A one-dimensional cluster ABC with contact forces

The real line holds one particle A of mass 2, one particle B of mass 9 and a fixed centre C. H = Σpᵢ²/2mᵢ + Σgᵢⱼδ(xᵢ − xⱼ) over three pairs (ħ = 1), where g(AB) = 1, g(AC) = −4 and g(BC) = −1. Is ABC stable, and where is the bottom E of its spectrum?

Decimal bounds, including those on the margin of stability, are rounded outwards (lower ones down, upper ones up). Percentages come from the printed bounds.

A pair of reduced mass μ has the cusp exp(−κ|x|), with κ = −μg: κ(AB) = −1 × 18/11 = −18/11, κ(AC) = 4 × 2 = 8 and κ(BC) = 1 × 9 = 9. So AC is bound at −½ × 8 × 4 = −16 and BC is bound at −½ × 9 × 1 = −9/2.

Share each particle's kinetic energy equally among its attractive pairs (one for A, one for B), which then have reduced masses μ(AC) = 2 and μ(BC) = 9. Dropping the AB repulsion leaves E ≥ −Σμg²/2 = −41/2 = −20.5000.

Barta: E is at least the least Hψ/ψ of any positive ψ. The product ψ of the three cusps cancels every δ, and decays in each gap at the rate a = Σκ of the pairs spanning it. With vᵢ = −∂ᵢ ln ψ/mᵢ, the three orderings up to reflection have
ordering | a | v | Hψ/ψ = −Σ½mv² | probability
ABC | 70/11, 17 | −35/11, −13/11, 0 | −1225/121 − 1521/242 = −361/22 | 81/338
ACB | 70/11, 81/11 | −35/11, 0, 9/11 | −1225/121 − 729/242 = −289/22 | 187/338
BAC | 81/11, 17 | −9/11, −53/11, 0 | −729/242 − 2809/121 = −577/22 | 35/169
The least value, in BAC, proves E ≥ −577/22 ≥ −26.2273. The probabilities go as 1/Πa, and averaging gives E ≤ −61837/3718 ≤ −16.6317.

The v need not be a gradient. Squaring ∂ᵢ + mᵢvᵢ proves E ≥ −max Σ½mv² whenever the separation speeds of two neighbours, before and after their exchange, add up to at least −2g: −2 for AB, 8 for AC and 2 for BC. The centre C keeps v = 0. The optimum rounds to this, with v reversed and negated in mirror images.
ordering | v | Σ½mv²
ABC | −3.08, −1.32, 0 | 17.3272
ACB | −3.9, 0, 0.68 | 17.2908
BAC | −0.34, −4.1, 0 | 17.3302
In ACB, for instance, AC has 3.9 + 4.1 = 8 with CAB and CB has 0.68 + 1.32 = 2 with ABC. Hence E ≥ −17.3302.

For an upper bound, let the rate in a gap depend freely on the two groups that it separates: a = 7.1 for A–BC, 6.1 for B–AC and 15.1 for C–AB.
ordering | probability | v | Σ½mv² | contacts Σga
ABC | 0.2155 | −3.55, −8/9, 0 | 16.16 | 7.1 − 15.1 = −8
ACB | 0.5336 | −3.55, 0, 61/90 | 14.67 | −28.4 − 6.1 = −34.5
BAC | 0.2509 | −61/90, −4.5, 0 | 22.32 | 6.1 − 60.4 = −54.3
The unrounded entries give E ≤ −16.8463, and sums of 3, 8 and 24 such functions give −16.9308, −16.9807 and −16.9879 (0.58 s).

Against E ≤ −16.9879, relative gaps are 21% for shared kinetic energy, 54% for Barta and 1.9% for the unrounded v, whose bound is −17.3104 (40 ms). Dropping the AB repulsion lowers that to −20.500. Uncertified, the optimum's multipliers (and the trial state) give probability 0.491 (0.519) to ACB, 0.342 (0.282) to BAC and 0.167 (0.199) to ABC, while ⟨δ⟩ is 2.06 (2.69) for AB, 7.66 (7.61) for AC and 6.03 (6.22) for BC.

Thresholds are −16 for B + AC, −9/2 for A + BC and 0 for C + AB. So ABC is stable, by at least 0.9879 and at most 1.3104, against B + AC.